A ring of 16 squares around 1/4 of a flux quantum

A B C · · ·
D ○ E F · ·
G ○ ○ H · ·
I ○ J K L M
N O P · · ·

A flux f = 1/4 threads the hole ○, and the lettered unit squares are field-free, with Neumann walls. Bound the lowest eigenvalue λ₁ of the continuum magnetic Laplacian.

Bounds, including those on the difference between two levels, are rounded outwards (lower ones down, upper ones up). Gaps and that difference come from the printed bounds.

For an upper bound, let ψ have constant modulus, and let its phase change only across the strips from the hole to the outside: B, D, G, H, I and O of length 1; CE, EF and JP of length 2; JKLM of length 4. They cross at right angles in E and J, and add like resistors, to Σ1/length = 31/4, so λ₁ ≤ (π/2)²/(16×31/4) ≤ 0.0199.

From below, split ψ into its means on the squares and a remainder, which costs at least π². That gives 1/λ₁ ≤ 1/a + 1/π², where a is the lowest level of the squares' graph Laplacian, with the phase π/2 on NO. Less 0.0109, that matrix has these Gaussian pivots:

square | neighbours | diagonal | pivot
A | B D | 1.9891 | 1.989
B | A C | 1.9891 | 1.486
C | B E | 1.9891 | 1.316
D | A G | 1.9891 | 1.229
E | C F | 1.9891 | 1.176
F | E H | 1.9891 | 1.139
G | D I | 1.9891 | 1.111
H | F K | 1.9891 | 1.089
I | G N | 1.9891 | 1.071
J | K P | 1.9891 | 1.989
K | H J L | 2.9891 | 1.552
L | K M | 1.9891 | 1.345
M | L | 0.9891 | 0.246
N | I O | 1.9891 | 1.028
O | N P | 1.9891 | 1.016
P | J O | 1.9891 | 0.00031

All 16 are positive, so a > 0.0109 and λ₁ ≥ 0.0108. On Crouzeix–Raviart triangles of diameter h:

h | edges | Liu's bound | linear Ritz | gap/Ritz | time
1 | 112 | 0.0127 | 0.0163 | 22% | 20 ms
1/2 | 416 | 0.0135 | 0.0150 | 10% | 40 ms
1/4 | 1600 | 0.01387 | 0.01445 | 4.0% | 70 ms
1/8 | 6272 | 0.01403 | 0.01426 | 1.6% | 0.3 s

Given Liu's bound on a higher level, Lehmann–Goerisch with quartic elements encloses two.

f | graph bound | given | λ₁ | λ₂ | strips' bound
1/10 | 0.00175 | λ₃ ≥ 0.261 | 0.002286 to 0.002287 | 0.1682 to 0.1684 | π²/3100 ≤ 0.00319
1/5 | 0.00700 | λ₃ ≥ 0.285 | 0.009095 to 0.009096 | 0.1403 to 0.1404 | π²/775 ≤ 0.0128
1/4 | 0.0108 | λ₃ ≥ 0.296 | 0.01414 to 0.01415 | 0.1257 to 0.1258 | π²/496 ≤ 0.0199
3/10 | 0.0155 | λ₃ ≥ 0.306 | 0.02021 to 0.02022 | 0.1114 to 0.1115 | 9π²/3100 ≤ 0.0287
2/5 | 0.0272 | λ₃ ≥ 0.319 | 0.03485 to 0.03486 | 0.08543 to 0.08544 | 4π²/775 ≤ 0.0510
9/20 | 0.0334 | λ₃ ≥ 0.323 | 0.04227 to 0.04229 | 0.07510 to 0.07511 | 81π²/12400 ≤ 0.0645
1/2 | 0.0373 | λ₃ ≥ 0.324 | 0.04615 to 0.04617 | 0.07025 to 0.07026 | π²/124 ≤ 0.0796

At f = 1/2 they avoid crossing by 0.0240 to 0.0242, and the lower quartic state has these probabilities, in percent and uncertified:

 1.2  2.9  5.1    ·    ·    ·
 0.3    ○  6.8  8.4    ·    ·
 0.2    ○    ○  9.9    ·    ·
 1.5    ○  9.3 10.9 12.8 14.1
 3.3  5.4  7.9    ·    ·    ·